Anderson's cluster bound for the Ising model in a tilted field on the infinite diamond lattice

Each site is bonded to its four nearest neighbours. With Pauli matrices, H = Σ J ZᵢZⱼ − Σ h Xᵢ − Σ b Zᵢ. Enclose the ground-state energy per site, e₀, for
  (a) J = −1; h = 3; b = 1
  (b) J = −1; h = 1; b = 2
  (c) J = −1; h = 1; b = 1

Bounds are rounded outwards (lower ones down, upper ones up). Percentages come from the rounded numbers as printed.

(a) The lattice contains a hexagon, with bonds 1–2, 1–6, 2–3, 3–4, 4–5, 5–6. Let K be the same model on this cluster, with J = −2; h = 3; b = 1. Its couplings total ΣJ = −12, Σh = 18, Σb = 6, which is what H has for 6 sites, counting half of each bond at a site. The lattice's symmetries reach every site and every bond, so all copies of K add up to a multiple of H. Hence e₀ is at least K's lowest level divided by that number of sites.

No off-diagonal element is positive, so by Perron–Frobenius some ground state is nonnegative and has every symmetry. Up to the site permutations (1 2 3 4 5 6) and (1 3)(4 6), the amplitudes (with their weights) are ψ₁ on ↑↑↑↑↑↑ (1), ψ₂ on ↓↑↑↑↑↑ (6), ψ₃ on ↓↓↑↑↑↑ (6), ψ₄ on ↓↑↓↑↑↑ (6), ψ₅ on ↓↑↑↓↑↑ (3), ψ₆ on ↓↓↓↑↑↑ (6), ψ₇ on ↓↓↑↓↑↑ (12), ψ₈ on ↓↑↓↑↓↑ (2), ψ₉ on ↓↓↓↓↑↑ (6), ψ₁₀ on ↓↓↓↑↓↑ (6), ψ₁₁ on ↓↓↑↓↓↑ (3), ψ₁₂ on ↓↓↓↓↓↑ (6), ψ₁₃ on ↓↓↓↓↓↓ (1). The weight w counts the configurations that share an amplitude. K is symmetric for the squared norm Σ wψ², and ⟨K⟩ = Σ wψ(Kψ)/Σ wψ². On the amplitudes, K acts as
  (Kψ)₁ = −18ψ₁ − 18ψ₂
  (Kψ)₂ = −3ψ₁ − 8ψ₂ − 6ψ₃ − 6ψ₄ − 3ψ₅
  (Kψ)₃ = −6ψ₂ − 6ψ₃ − 6ψ₆ − 6ψ₇
  (Kψ)₄ = −6ψ₂ + 2ψ₄ − 3ψ₆ − 6ψ₇ − 3ψ₈
  (Kψ)₅ = −6ψ₂ + 2ψ₅ − 12ψ₇
  (Kψ)₆ = −6ψ₃ − 3ψ₄ − 4ψ₆ − 6ψ₉ − 3ψ₁₀
  (Kψ)₇ = −3ψ₃ − 3ψ₄ − 3ψ₅ + 4ψ₇ − 3ψ₉ − 3ψ₁₀ − 3ψ₁₁
  (Kψ)₈ = −9ψ₄ + 12ψ₈ − 9ψ₁₀
  (Kψ)₉ = −6ψ₆ − 6ψ₇ − 2ψ₉ − 6ψ₁₂
  (Kψ)₁₀ = −3ψ₆ − 6ψ₇ − 3ψ₈ + 6ψ₁₀ − 6ψ₁₂
  (Kψ)₁₁ = −12ψ₇ + 6ψ₁₁ − 6ψ₁₂
  (Kψ)₁₂ = −6ψ₉ − 6ψ₁₀ − 3ψ₁₁ − 3ψ₁₃
  (Kψ)₁₃ = −18ψ₁₂ − 6ψ₁₃
For any positive ψ, the lowest level is a weighted average of the entry-by-entry ratios Kψ/ψ, as the overlap of ψ with that nonnegative ground state shows. So the least ratio is a lower bound (Barta). ψ = (96, 30, 15, 10, 10, 9, 5, 4, 5, 3, 3, 3, 4) gives Kψ = (−2268, −708, −354, −229, −220, −195, −118, −69, −112, −69, −60, −69, −78), so e₀ ≥ (−189/8)/6 = −63/16 = −3.9375.

For an upper bound, give every site the unnormalized amplitudes (3, 1) on ↑, ↓, with ⟨Z⟩ = 4/5 and ⟨X⟩ = 3/5. With 2 bonds per site, e₀ ≤ −2·(4/5)·(4/5) − 3·(3/5) − 4/5 = −3.88.

Hence −3.9375 ≤ e₀ ≤ −3.88, a gap of 1.5% of the trial energy's depth below the spectrum's mean (at 0).

(b) The lattice contains a hexagon, with bonds 1–2, 1–6, 2–3, 3–4, 4–5, 5–6. Let K be the same model on this cluster, with J = −2; h = 1; b = 2. Its couplings total ΣJ = −12, Σh = 6, Σb = 12, which is what H has for 6 sites.

Now
  (Kψ)₁ = −24ψ₁ − 6ψ₂
  (Kψ)₂ = −ψ₁ − 12ψ₂ − 2ψ₃ − 2ψ₄ − ψ₅
  (Kψ)₃ = −2ψ₂ − 8ψ₃ − 2ψ₆ − 2ψ₇
  (Kψ)₄ = −2ψ₂ − ψ₆ − 2ψ₇ − ψ₈
  (Kψ)₅ = −2ψ₂ − 4ψ₇
  (Kψ)₆ = −2ψ₃ − ψ₄ − 4ψ₆ − 2ψ₉ − ψ₁₀
  (Kψ)₇ = −ψ₃ − ψ₄ − ψ₅ + 4ψ₇ − ψ₉ − ψ₁₀ − ψ₁₁
  (Kψ)₈ = −3ψ₄ + 12ψ₈ − 3ψ₁₀
  (Kψ)₉ = −2ψ₆ − 2ψ₇ − 2ψ₁₂
  (Kψ)₁₀ = −ψ₆ − 2ψ₇ − ψ₈ + 8ψ₁₀ − 2ψ₁₂
  (Kψ)₁₁ = −4ψ₇ + 8ψ₁₁ − 2ψ₁₂
  (Kψ)₁₂ = −2ψ₉ − 2ψ₁₀ − ψ₁₁ + 4ψ₁₂ − ψ₁₃
  (Kψ)₁₃ = −6ψ₁₂
ψ = (70, 6, 1, 1, 1, 1, 1, 1, 1, 1, 1, 1, 1) gives Kψ = (−1716, −147, −24, −16, −16, −10, −2, 6, −6, 2, 2, −2, −6), so e₀ ≥ (−858/35)/6 = −143/35 ≥ −4.0858.

For an upper bound, give every site the unnormalized amplitudes (9, 1) on ↑, ↓, with ⟨Z⟩ = 40/41 and ⟨X⟩ = 9/41. With 2 bonds per site, e₀ ≤ −2·(40/41)·(40/41) − 9/41 − 2·(40/41) = −6849/1681 ≤ −4.0743.

Hence −4.0858 ≤ e₀ ≤ −4.0743, a gap of 0.28% of the trial energy's depth below the spectrum's mean (at 0).

(c) The lattice contains a hexagon, with bonds 1–2, 1–6, 2–3, 3–4, 4–5, 5–6. Let K be the same model on this cluster, with J = −2; h = 1; b = 1. Its couplings total ΣJ = −12, Σh = 6, Σb = 6, which is what H has for 6 sites.

Now
  (Kψ)₁ = −18ψ₁ − 6ψ₂
  (Kψ)₂ = −ψ₁ − 8ψ₂ − 2ψ₃ − 2ψ₄ − ψ₅
  (Kψ)₃ = −2ψ₂ − 6ψ₃ − 2ψ₆ − 2ψ₇
  (Kψ)₄ = −2ψ₂ + 2ψ₄ − ψ₆ − 2ψ₇ − ψ₈
  (Kψ)₅ = −2ψ₂ + 2ψ₅ − 4ψ₇
  (Kψ)₆ = −2ψ₃ − ψ₄ − 4ψ₆ − 2ψ₉ − ψ₁₀
  (Kψ)₇ = −ψ₃ − ψ₄ − ψ₅ + 4ψ₇ − ψ₉ − ψ₁₀ − ψ₁₁
  (Kψ)₈ = −3ψ₄ + 12ψ₈ − 3ψ₁₀
  (Kψ)₉ = −2ψ₆ − 2ψ₇ − 2ψ₉ − 2ψ₁₂
  (Kψ)₁₀ = −ψ₆ − 2ψ₇ − ψ₈ + 6ψ₁₀ − 2ψ₁₂
  (Kψ)₁₁ = −4ψ₇ + 6ψ₁₁ − 2ψ₁₂
  (Kψ)₁₂ = −2ψ₉ − 2ψ₁₀ − ψ₁₁ − ψ₁₃
  (Kψ)₁₃ = −6ψ₁₂ − 6ψ₁₃
ψ = (77, 8, 2, 1, 1, 1, 1, 1, 1, 1, 1, 1, 1) gives Kψ = (−1434, −148, −32, −18, −18, −12, −3, 6, −8, 0, 0, −6, −12), so e₀ ≥ (−1434/77)/6 = −239/77 ≥ −3.1039.

For an upper bound, give every site the unnormalized amplitudes (9, 1) on ↑, ↓, with ⟨Z⟩ = 40/41 and ⟨X⟩ = 9/41. With 2 bonds per site, e₀ ≤ −2·(40/41)·(40/41) − 9/41 − 40/41 = −5209/1681 ≤ −3.0987.

Hence −3.1039 ≤ e₀ ≤ −3.0987, a gap of 0.17% of the trial energy's depth below the spectrum's mean (at 0).